Bazley's projection for a perturbed oscillator in two dimensions

(a) A particle in two dimensions has H = −∇² + V with V = V₀ + P, V₀ = 4r² and P = r⁴/10 (ħ²/2m = 1). E₀ is its lowest energy with angular momentum ℓ = 3. Bound E₀ from below using only matrix elements of 1/P.
(b) As in (a), with P = 3r⁴/5.

Bounds are rounded outwards (lower ones down, upper ones up). Gaps and percentages come from the rounded numbers as printed.

(a) Writing ψ = r³e^(3iθ)f(r) makes f a radial function in 8 dimensions, with ∇²f = f″ + 7f′/r and weight r⁷.

With V₀ alone the levels are eₙ = 2(4n + 8), so E₀ ≥ 16. As P > 0, Cauchy–Schwarz gives P ≥ Σ|φᵢ⟩(M⁻¹)ᵢⱼ⟨φⱼ| over the first few eigenfunctions, with Mᵢⱼ = (φᵢ, φⱼ/P). This leaves all other levels unmoved. Here 1/P = 10/r⁴. In units of ‖φ₀‖², integrals are averages over e^(−2r²), with ⟨rⁿ⁺²⟩/⟨rⁿ⟩ = (n + 8)/4.

Start with φ₀ = e^(−r²):
  M₀₀ = ⟨10/r⁴⟩ = 20/3
The lowest level moves to 16 + 3/20 = 323/20, which is under e₁ = 24 and so bounds E₀.

Add φ₁ = (1 − r²/2)e^(−r²), of energy 24 and squared norm 1/4:
  M₀₁ = ⟨10/r⁴ − 5/r²⟩ = 20/3 − 10/3 = 10/3
  M₁₁ = ⟨10/r⁴ − 10/r² + 5/2⟩ = 20/3 − 20/3 + 5/2 = 5/2
On this span the operator is diag(e) + M⁻¹diag(‖φ‖²) = [[329/20, −3/20], [−3/5, 243/10]]. Its characteristic equation 200E² − 8150E + 79929 = 0 has no root below 16.438, which is under e₂ = 32 and so bounds E₀.

Add φ₂ = (1 − r² + r⁴/5)e^(−r²), of energy 32 and squared norm 1/10:
  M₀₂ = ⟨10/r⁴ − 10/r² + 2⟩ = 20/3 − 20/3 + 2 = 2
  M₁₂ = ⟨10/r⁴ − 15/r² + 7 − r²⟩ = 20/3 − 10 + 7 − 2 = 5/3
  M₂₂ = ⟨10/r⁴ − 20/r² + 14 − 4r² + 2r⁴/5⟩ = 20/3 − 40/3 + 14 − 8 + 2 = 4/3
On this span the operator is diag(e) + M⁻¹diag(‖φ‖²) = [[33/2, −1/4, 1/20], [−1, 251/10, −2/5], [1/2, −1, 65/2]]. Its characteristic equation 400E³ − 29640E² + 706190E − 5377849 = 0 has no root below 16.4701, which is under e₃ = 40 and so bounds E₀.

Upper bound. Take f = (1 + 7r²/48)φ with φ = e^(−7r²/6). Averaging over the normalized φ², ⟨rⁿ⁺²⟩/⟨rⁿ⟩ = 3(n + 8)/14, so ⟨r²⟩ = 12/7, ⟨r⁴⟩ = 180/49, ⟨r⁶⟩ = 3240/343 and ⟨r⁸⟩ = 9720/343. Then
  norm = ⟨49r⁴/2304 + 7r²/24 + 1⟩ = 5/64 + 1/2 + 1 = 101/64
  kinetic = ⟨2401r⁶/20736 + 2401r⁴/1728 + 2401r²/576⟩ = 35/32 + 245/48 + 343/48 = 427/32
  potential = ⟨49r⁸/23040 + 329r⁶/2880 + 19r⁴/15 + 4r²⟩ = 27/448 + 423/392 + 228/49 + 48/7 = 5667/448
and E₀ ≤ (427/32 + 5667/448)/(101/64) = 11645/707 < 16.47101.

So 16.47010 ≤ E₀ ≤ 16.47101, a gap of 0.19% of the shift that P causes (0.471). Numerically (uncertified) E₀ ≈ 16.470980. On the same scale the lower bounds 16.00000, 16.15000, 16.43800 and 16.47010 miss it by 100%, 68%, 7.0% and 0.19%, and the upper by under 0.01%.

(b) With V₀ alone the levels are eₙ = 2(4n + 8), so E₀ ≥ 16. Here 1/P = 5/(3r⁴).

Start with φ₀ = e^(−r²):
  M₀₀ = ⟨5/(3r⁴)⟩ = 10/9
The lowest level moves to 16 + 9/10, which is under e₁ = 24 and so bounds E₀.

Add φ₁ = (1 − r²/2)e^(−r²), of energy 24 and squared norm 1/4:
  M₀₁ = ⟨5/(3r⁴) − 5/(6r²)⟩ = 10/9 − 5/9 = 5/9
  M₁₁ = ⟨5/(3r⁴) − 5/(3r²) + 5/12⟩ = 10/9 − 10/9 + 5/12 = 5/12
On this span the operator is diag(e) + M⁻¹diag(‖φ‖²) = [[187/10, −9/10], [−18/5, 129/5]]. Its characteristic equation 50E² − 2225E + 23961 = 0 has no root below 18.269, which is under e₂ = 32 and so bounds E₀.

Add φ₂ = (1 − r² + r⁴/5)e^(−r²), of energy 32 and squared norm 1/10:
  M₀₂ = ⟨5/(3r⁴) − 5/(3r²) + 1/3⟩ = 10/9 − 10/9 + 1/3 = 1/3
  M₁₂ = ⟨5/(3r⁴) − 5/(2r²) + 7/6 − r²/6⟩ = 10/9 − 5/3 + 7/6 − 1/3 = 5/18
  M₂₂ = ⟨5/(3r⁴) − 10/(3r²) + 7/3 − 2r²/3 + r⁴/15⟩ = 10/9 − 20/9 + 7/3 − 4/3 + 1/3 = 2/9
On this span the operator is diag(e) + M⁻¹diag(‖φ‖²) = [[19, −3/2, 3/10], [−6, 153/5, −12/5], [3, −6, 35]]. Its characteristic equation 50E³ − 4230E² + 114655E − 987723 = 0 has no root below 18.27, which is under e₃ = 40 and so bounds E₀.

Upper bound. Take f = (1 + r²/2)φ with φ = e^(−3r²/2). Averaging over the normalized φ², ⟨rⁿ⁺²⟩/⟨rⁿ⟩ = (n + 8)/6, so ⟨r²⟩ = 4/3, ⟨r⁴⟩ = 20/9, ⟨r⁶⟩ = 40/9 and ⟨r⁸⟩ = 280/27. Then
  norm = ⟨r⁴/4 + r² + 1⟩ = 5/9 + 4/3 + 1 = 26/9
  kinetic = ⟨9r⁶/4 + 6r⁴ + 4r²⟩ = 10 + 40/3 + 16/3 = 86/3
  potential = ⟨3r⁸/20 + 8r⁶/5 + 23r⁴/5 + 4r²⟩ = 14/9 + 64/9 + 92/9 + 16/3 = 218/9
and E₀ ≤ (86/3 + 218/9)/(26/9) = 238/13 < 18.308.

So 18.270 ≤ E₀ ≤ 18.308, a gap of 1.7% of the shift that P causes (2.30). Numerically (uncertified) E₀ ≈ 18.3033. On the same scale the lower bounds 16.000, 16.900, 18.269 and 18.270 miss it by 100%, 61%, 1.5% and 1.4%, and the upper by 0.20%.